Zero-range trimers of two identical ¹³³Cs bosons and one ⁵³Cr atom

Two identical ¹³³Cs bosons and one ⁵³Cr atom are at rest in the continuum, with orbital angular momentum L = 0. Units are such that ħ²/2m = 53/133 and 1. The ¹³³Cs–⁵³Cr and ¹³³Cs–¹³³Cs pairs have zero-range s-wave forces, which act only while the third particle's wave number q is below Λ = 1. The scattering length is a₁ = −30, −200, −1000, ∞, 5000, 300 or 20 for the first, with a₂ = ∞. Enclose the trimers' energies E = −B.

Bounds and ranges are rounded outwards (lower ends down, upper ends up), with λ and each entry of Schur's maximum rounded up. Percentage excesses and successive ratios come from the printed bounds.

Counting levels. Below the dimer threshold, the number of levels under −B equals the number of eigenvalues above 1 of the Skorniakov–Ter-Martirosian kernel K(q, q′) on 0 < q < Λ (Birman–Schwinger). With k = ħ²/2m, a pair ij and its spectator l have kinetic energy κp² + νq², where κ = kᵢ + kⱼ and ν = kₗ + kᵢkⱼ/κ, and d(q) is the pair's inverse scattering amplitude. Passing a particle k from a pair κ to a pair κ′ contributes w/(π sin φ) times the Legendre function Q₀(z) = artanh(1/z), where sin φ = k/√(κκ′) and w counts the exchanges:
¹³³Cs–⁵³Cr has κ = 186/133 and ν ≈ 0.6834, so d₁(q) = √(0.4887q² + (133/186)B) − 1/a₁;
¹³³Cs–¹³³Cs has κ = 106/133 and ν ≈ 1.199, so d₂(q) = √(1.505q² + (133/106)B) − 1/a₂;
w = 1 and sin φ ≈ 0.7151 give K₁₁ ≈ 0.4452 Q₀[((186/133)q² + (186/133)q′² + B)/(2qq′)]/√(d₁(q) d₁(q′));
w = √2 and sin φ ≈ 0.3775 give K₁₂ ≈ 1.193 Q₀[((106/133)q² + (186/133)q′² + B)/((106/133)qq′)]/√(d₁(q) d₂(q′)).
K is symmetric, and its other blocks vanish. These decimals are rounded, and everything is calculated from the unrounded κ, ν and sin φ.

Scale invariance. At B = 1/a = 0 and without the cut-off, each block multiplies q^(is − 1/2) by 2w sinh(φs)/[s sin 2φ cosh(πs/2)], with q measured in units of √κ. At s = 0 these form the matrix [1.59381, 1.56599; 1.56599, 0], whose top eigenvalue is at most λ = 2.554. It falls to 1 at s₀ ∈ [1.05995, 1.05996], so when every a is infinite there is an Efimov tower, with energy ratios tending to exp(2π/s₀) ≈ 375.3. Since Q₀ is positive and falls as B grows, Schur's test rules out levels below −B if d(q) ≥ λq√(ν/κ) for all q < Λ. Take a₁ = −200. The worst q is Λ, so B ≤ max of κ(λΛ√(ν/κ) + 1/a)² − νΛ², that is of 3.75 and 6.63.

Sharper tests. A trace of K² or K⁴ below 1 also excludes levels. For two-sided bounds, K is interpolated at n Gauss points on each of about 6 panels (more at shallower depths). Analyticity bounds the error in the Hilbert–Schmidt norm by a δ ∝ 3⁻ⁿ, and no eigenvalue moves by more. For the lowest level:
test | B ≥ | B ≤ | its excess over the best lower bound | time
Schur's test | – | 6.63 | 15701% | <0.01 s
tr K² < 1 | – | 0.0571 | 36% | 0.07 s
tr K⁴ < 1 | – | 0.042864 | 2.2% | 0.06 s
n = 7, δ ≈ 0.066 | 0.020 | 0.059 | 41% | 0.1 s
n = 10, δ ≈ 0.0025 | 0.0414 | 0.0426 | 1.5% | 0.09 s
n = 14, δ ≈ 3.0×10⁻⁵ | 0.041952 | 0.041967 | 0.018% | 0.1 s
n = 19, δ ≈ 1.2×10⁻⁷ | 0.04195927 | 0.04195943 | 0.00038% | 0.2 s
At that level K's largest eigenvalues in size are about 1.000, −0.375, 0.194, −0.063 and 0.040; all but the 1 are slack in the traces. The leading eigenvector is 73% ¹³³Cs–⁵³Cr and 27% ¹³³Cs–¹³³Cs. As the depth below threshold shrinks, the three highest eigenvalues rise (uncertified; the trace runs over all, unrounded):
depth | first | second | third | tr K²
4 | 0.0479 | 0.00026 | 2.6×10⁻⁶ | 0.002607
0.4 | 0.4004 | 0.0254 | 0.00214 | 0.1837
0.04 | 1.012 | 0.1995 | 0.0415 | 1.214
0.004 | 1.470 | 0.4967 | 0.1602 | 2.775
0.0004 | 1.736 | 0.7874 | 0.3288 | 4.304
4×10⁻⁶ | 1.909 | 1.101 | 0.6020 | 6.234
4×10⁻⁸ | 1.921 | 1.144 | 0.6717 | 6.713

The spectrum, with n = 19 (14 for the last column) and up to five levels. Depths are measured from the threshold.
a₁ | threshold B | depths of the levels | any other is shallower than
−30 | 0 | [0.03266, 0.03267] | 7×10⁻¹⁰
−200 | 0 | [0.04195, 0.04196]; [3.756×10⁻⁵, 3.757×10⁻⁵] | 7×10⁻¹⁰
−1000 | 0 | [0.04336, 0.04337]; [9.481×10⁻⁵, 9.482×10⁻⁵] | 7×10⁻¹⁰
∞ | 0 | [0.043725, 0.043727]; [0.00011321, 0.00011322]; [3.0161×10⁻⁷, 3.0164×10⁻⁷]; [8.0363×10⁻¹⁰, 8.0369×10⁻¹⁰] | 7×10⁻¹⁰
5000 | 5.594×10⁻⁸ | [0.04379, 0.04380]; [0.0001170, 0.0001171]; [4.799×10⁻⁷, 4.800×10⁻⁷] | 7×10⁻¹⁰
300 | 1.554×10⁻⁵ | [0.04490, 0.04491]; [0.0001713, 0.0001714]; [3.737×10⁻⁷, 3.738×10⁻⁷] | 2×10⁻⁹
20 | 0.003496 | [0.06005, 0.06006]; [0.0002225, 0.0002226] | 3×10⁻⁷
At a = ∞ successive ratios lie in [386.1, 386.3], [375.3, 375.4] and [375.2, 375.4], against the limit of about 375.3.